A one-dimensional mixture of three Bose gases with contact repulsion

Spinless particles fill an infinite line, with ħ = 1, total density 1 and pair potentials λc δ(x − x′). We bound the ground-state energy per particle, E, at λ = 0.05, 0.2, 1 and 10.

Species | Density | Mass | c with A | c with B | c with C
A (boson) | 0.2 | 1 | 6 | 1 | 0
B (boson) | 0.1 | 5 | 1 | 6 | 2
C (boson) | 0.7 | 4 | 0 | 2 | 3

Bounds on E and e(γ) are rounded outwards (lower ones down, upper ones up). Gaps come from the printed numbers.

A Lieb–Liniger gas of density n, inverse mass μ and coupling g has the energy density μn³e(γ)/2, with γ = g/(μn). Here e rises from γ at weak coupling to π²/3, and is enclosed from its integral equation, at the unrounded γ. The lowest state of any symmetry is bosonic, so this is a lower bound for any set of species that share μ and g. Split H into such pieces, where the μ's of those that hold a species add to at most its 1/mass, and the g's of those that hold a pair to at most its λc. The pieces' energies add to a lower bound.

λ | Piece | n | μ | g | γ | e(γ) ≥ | Energy
0.05 | AB | 0.3 | 0.041 | 0.05 | 4.07 | 1.597 | 0.000884
0.05 | BC | 0.8 | 0.159 | 0.1 | 0.786 | 0.5297 | 0.021561
0.05 | A | 0.2 | 0.959 | 0.25 | 1.30 | 0.7793 | 0.002989
0.05 | C | 0.7 | 0.091 | 0.05 | 0.785 | 0.5290 | 0.008256
So E ≥ 0.03369. Unused coupling: BB 0.15.
0.2 | AB | 0.3 | 0.026 | 0.088 | 11.3 | 2.393 | 0.00084
0.2 | BC | 0.8 | 0.174 | 0.4 | 2.87 | 1.318 | 0.05871
0.2 | A | 0.2 | 0.974 | 1.112 | 5.71 | 1.877 | 0.00731
0.2 | C | 0.7 | 0.076 | 0.2 | 3.76 | 1.533 | 0.01998
So E ≥ 0.0868. Unused coupling: AB 0.112, BB 0.712.
1 | BC | 0.8 | 0.2 | 2 | 12.5 | 2.461 | 0.12600
1 | A | 0.2 | 1 | 6 | 30.0 | 2.893 | 0.01157
1 | C | 0.7 | 0.05 | 1 | 28.6 | 2.875 | 0.02465
So E ≥ 0.1622. Unused coupling: AB 1, BB 4.
10 | BC | 0.8 | 0.2 | 20 | 125 | 3.187 | 0.16317
10 | A | 0.2 | 1 | 60 | 300 | 3.246 | 0.01298
10 | C | 0.7 | 0.05 | 10 | 286 | 3.244 | 0.02782
So E ≥ 0.2039. Unused coupling: AB 10, BB 40.

From above, a group of species shares one Lieb–Liniger wavefunction, with μ averaged over its particles and g over its pairs. Groups that overlap are independent, and add the mean field λc n n′ for each two of their species. Separate domains divide the line; n is then the density inside one, and its energy is weighted by its share.

λ | Group | Domain (share) | n | μ | g | γ | e(γ) ≤ | Energy
0.05 | A | 1 (1) | 0.2 | 1 | 0.3 | 1.50 | 0.8624 | 0.003450
0.05 | BC | 1 (1) | 0.8 | 0.24375 | 0.14140625 | 0.725 | 0.4967 | 0.030994
Mean field adds 0.001000, so E ≤ 0.03545.
0.2 | A | 1 (1) | 0.2 | 1 | 1.2 | 6.00 | 1.9186 | 0.00767
0.2 | BC | 1 (1) | 0.8 | 0.24375 | 0.565625 | 2.90 | 1.3257 | 0.08272
Mean field adds 0.00400, so E ≤ 0.0944.
1 | A | 1 (0.88) | 5/22 | 1 | 6 | 26.4 | 2.8456 | 0.01470
1 | C | 1 (0.88) | 35/44 | 0.25 | 3 | 15.1 | 2.5754 | 0.14259
1 | B | 2 (0.12) | 5/6 | 0.2 | 6 | 36.0 | 2.9539 | 0.02051
So E ≤ 0.1778.
10 | A | 1 (0.89) | 20/89 | 1 | 60 | 267 | 3.242 | 0.01637
10 | C | 1 (0.89) | 70/89 | 0.25 | 30 | 153 | 3.206 | 0.17354
10 | B | 2 (0.11) | 10/11 | 0.2 | 60 | 330 | 3.251 | 0.02687
So E ≤ 0.2168.

Method | λ = 0.05 | λ = 0.2 | λ = 1 | λ = 10
E ≥, pieces of one species (0.02 s per λ) | 0.02802 | 0.0705 | 0.1253 | 0.1511
E ≥, pieces of up to two species (0.04 s) | 0.03369 | 0.0868 | 0.1622 | 0.2039
E ≥, pieces of up to three species (0.04 s) | 0.03369 | 0.0868 | 0.1622 | 0.2039
E ≤, all independent | 0.03603 | 0.1026 | 0.2854 | 1.7512
E ≤, one group | 0.04174 | 0.1318 | 0.3586 | 0.6034
E ≤, all apart | 0.06730 | 0.1883 | 0.4021 | 0.5427
E ≤, best grouping | 0.03545 | 0.0944 | 0.1778 | 0.2168
best gap/upper bound | 5.0% | 8.1% | 8.8% | 6.0%